The third electron miniband of a nonpolar ZnO/MgZnO superlattice with six layers in 11.2 nm

At zero in-plane momentum, an electron's envelope u(z) has H = −(d/dz) p (d/dz) + V, with p = (38.1/m) meV nm² for a relative mass m. These model layers repeat without end:

layer | material | d (nm) | V (meV) | m
1 | Mg0.3Zn0.7O | 1 | 420 | 0.3
2 | ZnO | 3 | 0 | 0.24
3 | Mg0.3Zn0.7O | 0.5 | 420 | 0.3
4 | ZnO | 2.5 | 0 | 0.24
5 | Mg0.3Zn0.7O | 1.2 | 420 | 0.3
6 | ZnO | 3 | 0 | 0.24

Enclose miniband 3 for all Bloch vectors, in meV.

All bounds are rounded outwards (lower ones down, upper ones up). Widths, gaps and percentages come from the printed bounds.

A free (Neumann) cut lets u jump, so it can only lower the levels. A hard (Dirichlet) one forces u = 0, and can only raise them. Neither leaves any dependence on the Bloch vector. Cutting all six interfaces leaves boxes with levels V + p(jπ/d)², from j = 0 if free and j = 1 if hard. Here p ≈ 127.0, 158.75, 127.0, 158.75, 127.0, 158.75 and pπ²/d² ≈ 1253, 174.1, 5014, 250.7, 870.4, 174.1. Rounded outwards, the free levels start 0, 0, 0, 174 and the hard ones 175, 175, 251, 697.

Cutting through the middles of layers 1, 3 and 5 leaves three wells.

between layers | lowest free levels ≥ | lowest hard levels ≤
1 and 3 | 54.5, 245.5 | 109.4, 439.5
3 and 5 | 69.7, 313.5 | 140.7, 564.8
5 and 1 | 67.1, 262.9 | 96.1, 385.5

Sorted, these put miniband 3 in [69.7, 140.7] and miniband 4 above 245.5, which proves a gap between them.

Each level is certified by a count. A layer's solution with end values u and w gives ⟨H − E⟩ = a(u² + w²) − 2buw, where q = √(|E − V|/p), a = pq cot qd and b = pq/sin qd (hyperbolic if E < V). Adding these forms gives an exact Schur complement, a cyclic matrix in which neighbouring interfaces couple by −b (the last by +b if u is antiperiodic). So the levels below E number Σ ⌊qd/π⌋, over layers with E > V, plus that matrix's negative pivots (Wittrick–Williams).

By Floquet theory the bottom of miniband 3 is the third periodic level. At E = 113, with p and q unrounded in the later columns:

layer | E − V | q | qd | a | b
1 | −307 | 1.5548 | 1.555 | 215.901 | 87.316
2 | 113 | 0.8437 | 2.531 | −191.418 | 233.623
3 | −307 | 1.5548 | 0.777 | 303.217 | 230.112
4 | 113 | 0.8437 | 2.109 | −79.999 | 156.008
5 | −307 | 1.5548 | 1.866 | 207.150 | 62.626
6 | 113 | 0.8437 | 2.531 | −191.418 | 233.623

From the interface before layer 1, the diagonal is 24.483, 24.483, 111.799, 223.218, 127.151, 15.732 and the corner entry −233.623. These rounded entries have pivots 24.5, −287, 302, 47.9, −381, 0.47, of the same signs as the exact ones, so the count is 0 + 2 = 2 and the bottom is above 113.

The top of miniband 3 is the third antiperiodic level. At E = 119.3:

layer | E − V | q | qd | a | b
1 | −300.7 | 1.5387 | 1.539 | 214.30 | 87.95
2 | 119.3 | 0.8669 | 2.601 | −229.10 | 267.26
3 | −300.7 | 1.5387 | 0.769 | 302.24 | 230.57
4 | 119.3 | 0.8669 | 2.167 | −93.43 | 166.34
5 | −300.7 | 1.5387 | 1.846 | 205.40 | 63.25
6 | 119.3 | 0.8669 | 2.601 | −229.10 | 267.26

From the interface before layer 1, the diagonal is −14.80, −14.80, 73.14, 208.81, 111.97, −23.70 and the corner entry 267.26. These rounded entries have pivots −14.8, 508, −67.5, 996, 84.2, −24.8, of the same signs as the exact ones, so the count is 0 + 3 = 3 and the top is below 119.3.

Bisecting on the same count gives the levels for each choice of cut:

cut at | bottom ≥ | top ≤ | excess over the last row's width | time
every interface | 0 | 251 | 3942% | –
every barrier | 69.7 | 140.7 | 1043% | 0.4 s
middle of layer 1 only | 110.71 | 120.59 | 59% | 87 ms on average
middle of layer 2 only | 91 | 268 | 2750% | –
middle of layer 3 only | 85.8 | 129.3 | 600% | –
middle of layer 4 only | 105 | 265 | 2476% | –
middle of layer 5 only | 108.3 | 122.7 | 132% | –
middle of layer 6 only | 85 | 267 | 2831% | –
no cut | 113.00 | 119.21 | – | 65 ms

The free cut in layer 3 loses about 27 at the bottom. Adding γu² just after it and subtracting γu² just before it changes nothing in the uncut crystal, but makes the bound 106.93 at γ = 250, 113.00 at γ = 500 and 107.77 at γ = 1000 meV nm. These γ are chosen from the uncut crystal's edge state, as about half, once and twice its p(du/dz)/u ≈ 503 there.

With no cut, the bottom is also at most 113.01 and the top at least 119.20, so the width lies in [6.19, 6.21]. Miniband 2 ends in [84.90, 84.91], so the gap below lies in [28.09, 28.11]. Miniband 4 starts in [267.90, 267.91], so the gap above lies in [148.69, 148.71].